Temple and Lehmann bounds for a charge with two screening lengths in the s wave

In the continuum in three dimensions, H = −½∇² + V(r) in atomic units, with V(r) = −(30e^(−r) + 10e^(−4r))/r. Bound the lowest level E with ℓ = 0, using N-term polynomials in r times r e^(−40r) or in r² times r e^(−500r²) as reduced radial functions. Errors are relative to the binding energy.

Bounds are rounded outwards (lower ones down, upper ones up). Errors and the gap come from the printed numbers; errors marked "under" are worst cases, rounded up.

Temple's bound, E ≥ ⟨H⟩ − σ²/(ρ − ⟨H⟩) with σ² = ⟨H²⟩ − ⟨H⟩², follows from (H − E)(H − ρ) ≥ 0. It needs a ρ above ⟨H⟩ and no higher than the rest of this sector's spectrum. Interval arithmetic shows V ≥ −40/r. That Coulomb potential, a constant plus ½[−b/r] with b = 80, adds ½[−b²/(2n + 2)²] to that constant for n nodes. It therefore has its second level at ½[−(80/4)²] ≈ −200.0, so take ρ = −200. For reference, node counting gives −733.369182 < E < −733.369181. The tables give the N-term Ritz upper bound, that state's variance and Temple bound, and Lehmann's lower bound. Brackets give errors from the middle of the node count's interval.

For u = r e^(−40r), Hu/u = 40/r − 800 − 30e^(−r)/r − 10e^(−4r)/r. ⟨1/r⟩ = 40, ⟨e^(−r)/r⟩ = 256000/6561 ≈ 39.01844231 and ⟨e^(−4r)/r⟩ = 16000/441 ≈ 36.28117914, so ⟨H⟩ ≈ −733.3650607. The square is 1600/r² − 64000/r + 640000 − 2400e^(−r)/r² + 48000e^(−r)/r + 900e^(−2r)/r² − 800e^(−4r)/r² + 16000e^(−4r)/r + 600e^(−5r)/r² + 100e^(−8r)/r², so ⟨H²⟩ ≈ 5120000.0000 − 2560000.0000 + 640000.0000 − 7585185.1852 + 1872885.2309 + 2809756.0976 − 2438095.2381 + 580498.8662 + 1807058.8235 + 290909.0909 ≈ 537827.686 and σ² ≈ 3.374. Temple subtracts 3.374/533.4 ≈ 0.006325.
With u normalized and ru added, the matrices of 1, H and H² are S ≈ [[1, 0.0375], [0.0375, 0.001875]], H ≈ [[−733.365, −27.5409], [−27.5409, −0.878978]] and G ≈ [[537828, 20183.3], [20183.3, 1877.64]]. From the unrounded entries, Ritz's equation is λ² + 402.065681λ − 242966.758 ≈ 0. Lehmann's bound, the best Temple bound in the span, is the root below ρ of det(G − ρH − λ(H − ρS)), here λ² − 3889.30438λ − 3390134.38 ≈ 0.
N | Ritz | its σ² | its Temple bound | Lehmann
1 | −733.3650 (0.00057%) | 3.37 | −733.3714 (0.00030%) | −733.3714 (0.00030%)
2 | −733.36822 (0.00013%) | 6.59 | −733.381 (0.0016%) | −733.3707 (0.00021%)
3 | −733.3691806 (under 2×10⁻⁷%) | 0.0111 | −733.369202 (2.8×10⁻⁶%) | −733.3691837 (under 4×10⁻⁷%)
At N = 3, the Ritz state's innermost 1% of probability carries 80% of σ², and its outermost 1% carries 3%.

For u = r e^(−500r²), Hu/u = 1500 − 500000r² − 30e^(−r)/r − 10e^(−4r)/r. ⟨r²⟩ = 3/2000 = 0.0015, ⟨e^(−r)/r⟩ ≈ 34.70008 and ⟨e^(−4r)/r⟩ ≈ 31.95267, so ⟨H⟩ ≈ −610.529. The square is 2250000 − 1500000000r² + 250000000000r⁴ − 90000e^(−r)/r + 30000000r e^(−r) + 900e^(−2r)/r² − 30000e^(−4r)/r + 10000000r e^(−4r) + 600e^(−5r)/r² + 100e^(−8r)/r², so ⟨H²⟩ ≈ 2250000 − 2250000 + 937500 − 3123007 + 1026526 + 1737530 − 958580 + 302156 + 1100029 + 174373 ≈ 1196527 and σ² ≈ 823800. Temple subtracts 823800/410.5 ≈ 2007.
Adding r²u gives S ≈ [[1, 0.0015], [0.0015, 3.75000×10⁻⁶]], H ≈ [[−610.529, −0.953682], [−0.953682, −0.00054856]] and G ≈ [[1196530, 997.943], [997.943, 2.97342]]. From the unrounded entries, Ritz's equation is λ² − 15.3356λ − 383066 ≈ 0. Lehmann's is λ² + 188.454λ − 4755400 ≈ 0.
N | Ritz | its σ² | its Temple bound | Lehmann
1 | −610.5 (17%) | 824000 | −2618 (257%) | −2618 (257%)
2 | −611.3 (17%) | 790700 | −2534 (246%) | −2277 (210%)
3 | −684.4 (6.7%) | 731600 | −2195 (199%) | −1693 (131%)
4 | −686 (6.5%) | 754600 | −2239 (205%) | −1626 (122%)
6 | −705.5 (3.8%) | 740600 | −2171 (196%) | −1413 (93%)
8 | −714 (2.6%) | 723600 | −2122 (189%) | −1301 (77%)
At N = 8 (2.0 s), the Ritz state's innermost 1% of probability carries 82% of σ², and its outermost 1% carries 1%.

With ρ = −200, the tables give at best −733.3691837 ≤ E ≤ −733.3691806, a gap of 4.2×10⁻⁷%.